A static Holstein distortion of the Hubbard model with exchange on the ladder with decorated rungs at n = 1

Spin-½ electrons move on an infinite one-dimensional lattice with sites A, B, C, D, E and F in each cell. Each cell's bonds, with the far end's cell offset in brackets, are of two types:
  α (legs): A–D, C–F, D–A(1), F–C(1)
  β (rungs): A–B, B–C, D–E, E–F
Coordination numbers are 3 for A, C, D and F, and 2 for B and E.

  H = Σ_bonds [−t T_ij + J S_i·S_j] + Σ_sites (U/2) q_i²,

with T_ij = Σ_σ (c†_iσ c_jσ + h.c.), q_i = n_i − 1 and S_i the spin at i. Here t = 1, J = −1 and U = 2. There is n = 1 electron per site, and e is the ground-state energy per site. A static distortion adds u n_i to H on A and F, and subtracts it on C and D, at an elastic cost Ku² per site, with |u| ≤ 4. For which K does the minimum of Φ = e(u) + Ku² provably lie at u ≠ 0, and where?

Bounds on e, Φ and |u| are rounded outwards (lower ones down, upper ones up), and the limits on K down. Gaps come from the printed numbers.

Lower bounds come from Anderson's argument. In a symmetry-averaged state equivalent terms have equal means, so one cell of H − μ Σ q_i has the same mean as any cluster operator h with the same total coefficient for each type of term. That mean is at least the lowest level of h over all particle numbers. The equivalent sites are A ~ C ~ D ~ F and B ~ E. At u ≠ 0 only the symmetries that keep the distortion count, so some types split. The coefficients are optimized on the sites A0 B0 C0 D0, and then on A0 D0 E0 F0 A1 B1 D1, there with T_ij and S_i·S_j allowed on further pairs, in 4 s a point. Sites are named by position, so B1 is site B of cell 1. Upper bounds are from matrix-product states of bond dimension up to 56. The gap between the two is given relative to the energy 0.836 that the undistorted trial state gains over uncorrelated sites, filled at random so as to minimize just the on-site terms. At u = 0 these have energy 0.

At u = 0, with sites numbered from 1 as listed, the coefficients on four sites round to
  h = −4 T_14 − 3.39 T_12 − 0.61 T_23 − 4 S_1·S_4 − 2.62 S_1·S_2 − 1.38 S_2·S_3 + 2.93 q_1² − 0.03 q_3² + 1.1 q_4² + 2 q_2².
With 0, 1, 2, … electrons the lowest levels are about 6.00, −1.52, −6.01, −6.902, −6.905, −6.902, −6.01, −1.52, 6.00. The proved minimum gives e ≥ −6.9054/6 ≥ −1.151.

At u = 2, the coefficients on four sites, at μ = −0.005, round to
  h = −4 T_14 − 2 T_12 − 2 T_23 − 4 S_1·S_4 − 2 S_1·S_2 − 2 S_2·S_3 + 2 q_1² + 2 q_2² + 0.549 q_3² + 1.451 q_4² + 4.01 q_1 − 1.747 q_3 − 2.243 q_4 + 0.01 q_2.
The levels are about 5.97, −0.10, −4.55, −7.47, −9.735, −9.736, −7.69, −2.39, 6.03. The proved minimum gives e ≥ −9.7357/6 ≥ −1.623.

The table's other lower bounds, including all those on 7 sites, come from separate certificates that are not shown. Unless stated otherwise, what follows uses the better lower bound in each row.
u | lower bound, 4 sites | lower bound, 7 sites | upper bound | gap
0 | −1.151 | −0.909 | −0.836 | 8.7%
0.25 | −1.272 | −0.918 | – | –
0.5 | −1.280 | −0.939 | −0.866 | 8.7%
1 | −1.341 | −1.022 | −0.954 | 8.1%
1.5 | −1.458 | −1.157 | −1.099 | 6.9%
2 | −1.623 | −1.337 | −1.292 | 5.4%
2.5 | −1.826 | −1.556 | −1.522 | 4.1%
3 | −2.057 | −1.803 | −1.778 | 3.0%
4 | −2.577 | −2.353 | – | –

The lattice distorts if some trial state has Φ below the lower bound at u = 0:
  u = 0.5: −0.866 is too high
  u = 1: (−0.909 + 0.954)/1² proves it for K < 0.045
  u = 1.5: (−0.909 + 1.099)/1.5² proves it for K < 0.084
  u = 2: (−0.909 + 1.292)/2² proves it for K < 0.095
  u = 2.5: (−0.909 + 1.522)/2.5² proves it for K < 0.098
  u = 3: (−0.909 + 1.778)/3² proves it for K < 0.096
So u ≠ 0 for every K < 0.098. The bound from four sites would reach K < 0.069. If the trial energy at u = 0 were exact, the limit would be 0.120.

A symmetry reverses u, and e is concave in u since H is linear in it. So between grid points e lies above the chords of the lower bounds. At K = 0.078 the best trial state has Φ ≤ −1.778 + 0.078 × 3² ≤ −1.076.
range of u | slope of the chord | Φ is at least | verdict
0 to 0.25 | −0.036 | −0.914 | excluded
0.25 to 0.5 | −0.084 | −0.920 | excluded
0.5 to 1 | −0.166 | −0.944 | excluded
1 to 1.5 | −0.27 | −0.982 | excluded
1.5 to 2 | −0.36 | −1.025 | excluded
2 to 2.5 | −0.438 | −1.069 | excluded
2.5 to 3 | −0.494 | −1.101 | possible
3 to 4 | −0.55 | −1.123 | possible
Solving for the crossings, and rounding outwards, leaves 2.57 ≤ |u| ≤ 4.

At K = 0.054, u = 3 gives Φ ≤ −1.292, which leaves 2.85 ≤ |u| ≤ 4. At K = 0.2, u = 0 gives Φ ≤ −0.836, which leaves |u| ≤ 0.94. At K = 0.5, u = 0 gives Φ ≤ −0.836, which leaves |u| ≤ 0.45.